A random-field ferromagnet on the Shastry–Sutherland lattice, repeating every 16 sites

The infinite Shastry–Sutherland lattice has sites (1,−2), (−2,−1), (2,1), (−1,2), repeated with periods (6,0) and (0,6), with metric R² = x² + y². Spins σ = ±1 have H = −Σ J σσ′ − Σ η σ, with bonds on the pairs at R² = 8 and those at 10. The couplings have periods (12,0) and (0,12). A cell's sites are a (1,−2), b (7,−2), c (−2,−1), d (4,−1), e (2,1), f (8,1), g (−1,2), h (5,2), i (1,4), j (7,4), k (−2,5), l (4,5), m (2,7), n (8,7), o (−1,8), p (5,8). Two letters name a bond, which may cross into the next cell. Unless listed, J = 1 and η = 0.

Sample 1: η = −2 on i; η = 2 on e; η = −3 on l, m; η = −4 on a, f; η = 4 on k, o; η = −5 on d, h; η = 5 on b, c, p.
Sample 2: η = −1 on g, k; η = −2 on i; η = 2 on j, n; η = 3 on a, o; η = −4 on m; η = −5 on b; η = 5 on f.
Sample 3: η = 1 on n; η = 2 on a; η = −3 on b, k; η = 3 on f, l; η = 4 on e; η = −5 on j, m; η = 5 on c.
Sample 4: η = −3 on c; η = 3 on m; η = 4 on k; η = −5 on g, p; η = 5 on b, h.

Bound each sample's ground-state energy per cell, E₀, over all configurations of the infinite lattice.

Per cell, E = −S + 2W, where S is the sum of the strengths |J| and |η|, and W is that sum over the broken (positive) terms. A path of bonds between opposite fields, written [a…b], must break a bond or an end's field. If such paths are weighted so that those through each term add to at most its strength, their total weight is at most W. Those tried here repeat no letter and have at most 6 terms.

Sample 1 has S = 91. Its shortest candidates have 3 terms ([ac], [ae], [ao], [bd], [bf], [cf], [de], [dp], [eh], [ei], [ik], [lp], [mo], [mp]), and the best weights give W ≥ 12. Breaking ac, ao, bd, bf, cf, dp, ik, lp, mo, mp, e in every cell (a single letter is a field) would pay for these, but gives [cgi] no break. Allowing up to 4, 5 terms (69, 276 candidates) gives 15, 16.
The certificate puts weight 1 on [ao], [ae], [ac], [bf], [bd], [cf], [dp], [eh], [ik], [lp], [mp], [mo], [cgf], [hjk], [igk], [knjl]. So E₀ ≥ −91 + 2·16 = −59.
Setting σ = +1 only on b, c, k, n, o, p breaks ac, ao, bd, bf, cf, cg, dp, gk, ik, jk, jn, lp, mo, mp, e, so W = 16 and E₀ = −59. The shortest paths proved 75% of W.

Sample 2 has S = 68. Its shortest candidates have 3 terms ([am], [bf], [bn], [fg], [jk], [kn], [ko], [mo]), and the best weights give W ≥ 6. Breaking am, bf, bn, fg, mo, k in every cell would pay for these, but gives [aei] no break. Allowing up to 4, 5 terms (44, 172 candidates) gives 12, 13.
The certificate puts weight 1 on [am], [bn], [bf], [fg], [ko], [mo], [aei], [bcf], [ikj], [jlm], [mpn], [adpb], [bdhf]. So E₀ ≥ −68 + 2·13 = −42.
Setting σ = +1 on the whole cell breaks b, g, i, k, m, so W = 13 and E₀ = −42. The shortest paths proved 46% of W. A ground state can break terms with spare strength only at zero density, and here these are ac, ao, cg, co, de, eg, eh, fj, gi, gk, hj, hl, il, im, jn, kn, lp, no, f, o.

Sample 3 has S = 74. Its shortest candidates have 3 terms ([am], [bc], [bf], [bn], [fj], [jl], [jn], [kn], [lm]), and the best weights give W ≥ 7. Breaking am, bc, bf, fj, jl, lm, n in every cell would pay for these, but gives [aok] no break. Allowing up to 4, 5 terms (41, 153 candidates) gives 14, 16.
The certificate puts weight 1 on [am], [bf], [bc], [fj], [jl], [kn], [lm], [adb], [com], [ehj], [egk], [caok], [edpm], [eikj], [fgim], [jnpl]. So E₀ ≥ −74 + 2·16 = −42.
Setting σ = +1 on the whole cell breaks b, j, k, m, so W = 16 and E₀ = −42. The shortest paths proved 44% of W. Strength is spare on ae, bn, bp, cf, cg, dh, fh, hl, il, no, c.

Sample 4 has S = 70. Its shortest candidates have 3 terms ([bc], [bp], [gk], [mp]), and the best weights give W ≥ 4. Breaking bc, bp, gk, mp in every cell would pay for these, but gives [bnp] no break. Allowing up to 4 terms (22 candidates) gives 13.
The certificate puts weight 1 on [bp], [gk], [mp], [bfc], [bcg], [bdp], [com], [cam], [gik], [gfh], [geh], [hlp], [knp]. So E₀ ≥ −70 + 2·13 = −44.
Setting σ = +1 on the whole cell breaks c, g, p, so W = 13 and E₀ = −44. The shortest paths proved 31% of W. Strength is spare on ad, ae, ao, bn, de, dh, ei, fj, hj, il, im, jk, jl, jn, ko, lm, no, b, h, k.

All this took 0.2 s, with the cell's paths already listed.